Temple and Schur bounds for Fe₄ as a sulfide-bridged chain

All 4 sites are Fe³⁺ (s = 5/2). H = Σ J Sᵢ·Sⱼ over 3 bonds (model values, cm⁻¹):
J = 220 on 1–2, 2–3
J = 200 on 3–4
Bound E(S), the lowest energy of total spin S, and find the ground state's spin.

Bounds are rounded outwards (lower ones down, upper ones up), and the squared elements w and the terms of Schur's sum are rounded up. Errors and differences come from the printed numbers.

With S(…) summing spins, H is H₀ = 220 S(1,3)·S₂ plus V = 200 S₃·S₄. If S(1,3) and S(1,2,3) have spins a and b, H₀ has Kambe's levels ε = −110 a(a+1) + 110 b(b+1) − 962.5. Also 200 S₃·S₄ ≥ −200×(5/2)×(5/2 + 1) = −1750.

By Weyl, a sector's nth level is at least its nth ε − 1750; ρ is this bound for n = 2. Its first Kambe state has ⟨H⟩ = η ≥ E, where each bond of V adds J × projection factors × the dot product of the groups it joins. V's squared elements w to other states follow from 6j symbols, and only nonzero ones are listed. Temple gives E ≥ η − Σw/(ρ − η) if η < ρ. The Schur complement gives E ≥ L if L < ρ and Σ w/(ε − 1750 − L) ≤ η − L.

S = 0, 6 multiplets: (a, b) = (5, 5/2) at ε = −3300, (4, 5/2) at −2200, (3, 5/2) at −1320, (2, 5/2) at −660, …
  η = −3300 + 200×(6/7)×(−35/4) = −4800, and ρ = −3950.
  To (4, 5/2) at −2200: w = 200²×275/144 < 76389
  Temple: E ≥ −4800 − 76389/850 ≥ −4889.9.
  Schur: L = −4882 works, as 76389/932 ≤ 81.97 ≤ 82.

S = 1, 15 multiplets: (a, b) = (5, 5/2) at ε = −3300, (4, 3/2) at −2750, (5, 7/2) at −2530, (4, 5/2) at −2200, …
  η = −3300 + 200×(6/7)×(−31/4) = −32400/7, between −4628.58 and −4628.57, and ρ = −4500.
  To (4, 3/2) at −2750: w = 200²×77/54 < 57038
  To (5, 7/2) at −2530: w = 200²×75/98 < 30613
  To (4, 5/2) at −2200: w = 200²×10571/7056 < 59927
  To (4, 7/2) at −1430: w = 200²×25/2646 < 378
  Temple: E ≥ −4628.58 − 147956/128.57 ≥ −5779.4, worse than Weyl's −5050.
  Schur: L = −4889.4 works, as 57038/389.4 + 30613/609.4 + 59927/939.4 + 378/1709.4 ≤ 146.48 + 50.24 + 63.8 + 0.23 = 260.75 ≤ 260.82.

S = 2, 21 multiplets: (a, b) = (5, 5/2) at ε = −3300, (4, 3/2) at −2750, (5, 7/2) at −2530, (3, 1/2) at −2200, …
  η = −3300 + 200×(6/7)×(−23/4) = −30000/7, between −4285.72 and −4285.71, and ρ = −4500.
  To (4, 3/2) at −2750: w = 200²×11/3 < 146667
  To (5, 7/2) at −2530: w = 200²×405/196 < 82654
  To (4, 5/2) at −2200: w = 200²×5819/7056 < 32988
  To (4, 7/2) at −1430: w = 200²×5/196 < 1021
  Temple fails, as η ≥ ρ.
  Schur: L = −4865.3 works, as 146667/365.3 + 82654/585.3 + 32988/915.3 + 1021/1685.3 ≤ 401.5 + 141.22 + 36.05 + 0.61 = 579.38 ≤ 579.58.

S = 3, 24 multiplets: (a, b) = (5, 5/2) at ε = −3300, (4, 3/2) at −2750, (5, 7/2) at −2530, (3, 1/2) at −2200, …
  η = −3300 + 200×(6/7)×(−11/4) = −26400/7, between −3771.43 and −3771.42, and ρ = −4500.
  To (4, 3/2) at −2750: w = 200²×11/2 = 220000
  To (5, 7/2) at −2530: w = 200²×675/196 < 137756
  To (4, 5/2) at −2200: w = 200²×1331/7056 < 7546
  To (4, 7/2) at −1430: w = 200²×25/588 < 1701
  Temple fails, as η ≥ ρ.
  Schur: L = −4795 works, as 220000/295 + 137756/515 + 7546/845 + 1701/1615 ≤ 745.77 + 267.49 + 8.94 + 1.06 = 1023.26 ≤ 1023.57.

Diagonalization certifies −4849.017 ≤ E(0) ≤ −4849.016. Errors from that upper end, relative to η − E ≈ −4800 + 4849.016 = 49.016, with Schur and Ritz keeping the lowest Kambe states exactly:
  Weyl: ≥ −5050 (410%)
  Temple: ≥ −4889.9 (83%)
  1 state: ≥ −4882 (67%), ≤ −4800 (100%)
  2 states: ≥ −4850.7 (3.4%), ≤ −4846.3 (5.5%)
  3 states: ≥ −4849.084 (0.14%), ≤ −4848.89 (0.26%)
  5 states: ≥ −4849.017 (<0.01%), ≤ −4849.016 (<0.01%)
Second-order perturbation theory, −4800 − 76389/1100 ≈ −4869.4, is too low by 42% of η − E.

For other spins Weyl gives E(4) ≥ −5050 from (5, 5/2), E(5) ≥ −5050 from (5, 5/2), E(6) ≥ −4280 from (5, 7/2), and no less for the rest. Schur improves that to E(4) ≥ −4675.6 and E(5) ≥ −4348.2. That leaves S = 0, 1 and 2 open. With every sector diagonalized, E(0) ≤ −4849.016 and any other spin has E ≥ −4750.05, so 0 is lowest, by at least 98.966 cm⁻¹.